Temple's inequality by Wick ordering in two dimensions

(a) A particle in two dimensions has H = −∇² + V with V = x⁴/10 + x²y² + 4y² (ħ²/2m = 1). E₀ is its lowest energy. Enclose E₀ from the mean and variance of H in a Gaussian.
(b) As in (a), with V = x⁴/10 + x²y² + 4x² + 4y².

Bounds are rounded outwards (lower ones down, upper ones up), and energy variances are rounded up. Gaps and percentages come from the rounded numbers as printed.

(a) The ground state is unchanged by every reversal of coordinates that keeps V; let E₁ be the next such level. With V₀ = 4x²/9 + 4y²,
  V − V₀ = (1/10)(x² − 20/9)² + x²y² − 40/81
V₀'s first such excited state is the one that grows as x² times its Gaussian, at 2/3 + 2 + 4/3 + 4/3 = 16/3, so E₁ ≥ 16/3 − 40/81 > 24/5 = ρ. If E₁ ≥ ρ, then (H − E₀)(H − ρ) ≥ 0, so a state of mean energy η < ρ and variance σ² gives Temple's bounds η − σ²/(ρ − η) ≤ E₀ ≤ η.

If a Gaussian φ² gives x the variance α, the Wick powers :x²: = x² − α, :x³: = x³ − 3αx and :x⁴: = x⁴ − 6αx² + 3α² are orthogonal, with ⟨(:xⁿ:)²⟩ = n!αⁿ. Mixed powers are their products. In them, the constant term of Hφ/φ is η and the rest gives σ².

Take φ = e^(−x²/2 − y²), with variances (1/2, 1/4). Then
  Hφ/φ = x⁴/10 + x²y² − x² + 3
    = (1/10):x⁴: + :x²y²: − (9/20):x²: + (1/2):y²: + 27/10
  σ² = (1/10)²(3/2) + (1/16) + (9/20)²(1/2) + (1/2)²(1/8) ≤ 0.21
with 48% of that from :x²:. So η = 27/10 and E₀ ≥ 27/10 − 0.21/(24/5 − 27/10) = 13/5 = 2.6.

Take φ = e^(−2x²/5 − 11y²/10), with variances (5/8, 5/22). Then
  Hφ/φ = x⁴/10 + x²y² − 16x²/25 − 21y²/25 + 3
    = (1/10):x⁴: + :x²y²: − (83/2200):x²: − (43/200):y²: + 3757/1408
  σ² = (1/10)²(1875/512) + (625/7744) + (83/2200)²(25/32) + (43/200)²(25/242) ≤ 0.124
with 65% of that from :x²y²:. So η = 3757/1408 and E₀ ≥ 3757/1408 − 0.124/(24/5 − 3757/1408) > 2.610.

So 2.610 ≤ E₀ ≤ 2.669, a gap of 2.2% of the zero-point energy. Numerically (uncertified) E₀ ≈ 2.6566. On the same scale the lower bounds 2.600 and 2.610 miss it by 2.1% and 1.8%, and the upper bounds 2.700 and 2.669 by 1.6% and 0.47%.

(b) With V₀ = 4x² + 4y²,
  V − V₀ = x⁴/10 + x²y²
V₀'s first such excited state is the one that grows as x² times its Gaussian, at 2 + 2 + 4 + 4 = 12, so E₁ ≥ 12 = ρ.

Take φ = e^(−x² − y²), with variances (1/4, 1/4). Then
  Hφ/φ = x⁴/10 + x²y² + 4
    = (1/10):x⁴: + :x²y²: + (2/5):x²: + (1/4):y²: + 653/160
  σ² = (1/10)²(3/32) + (1/64) + (2/5)²(1/8) + (1/4)²(1/8) ≤ 0.0444
with 45% of that from :x²:. So η = 653/160 and E₀ ≥ 653/160 − 0.0444/(12 − 653/160) > 4.07564.

Take φ = e^(−21x²/20 − 31y²/30), with variances (5/21, 15/62). Then
  Hφ/φ = x⁴/10 + x²y² − 41x²/100 − 61y²/225 + 25/6
    = (1/10):x⁴: + :x²y²: − (547/21700):x²: − (52/1575):y²: + 74335/18228
  σ² = (1/10)²(5000/64827) + (625/47089) + (547/21700)²(50/441) + (52/1575)²(225/1922) ≤ 0.0143
with 93% of that from :x²y²:. So η = 74335/18228 and E₀ ≥ 74335/18228 − 0.0143/(12 − 74335/18228) > 4.07626.

So 4.07626 ≤ E₀ ≤ 4.07807, a gap of 0.044% of the zero-point energy. Numerically (uncertified) E₀ ≈ 4.077236. On the same scale the lower bounds 4.07564 and 4.07626 miss it by 0.039% and 0.024%, and the upper bounds 4.08125 and 4.07807 by 0.098% and 0.020%.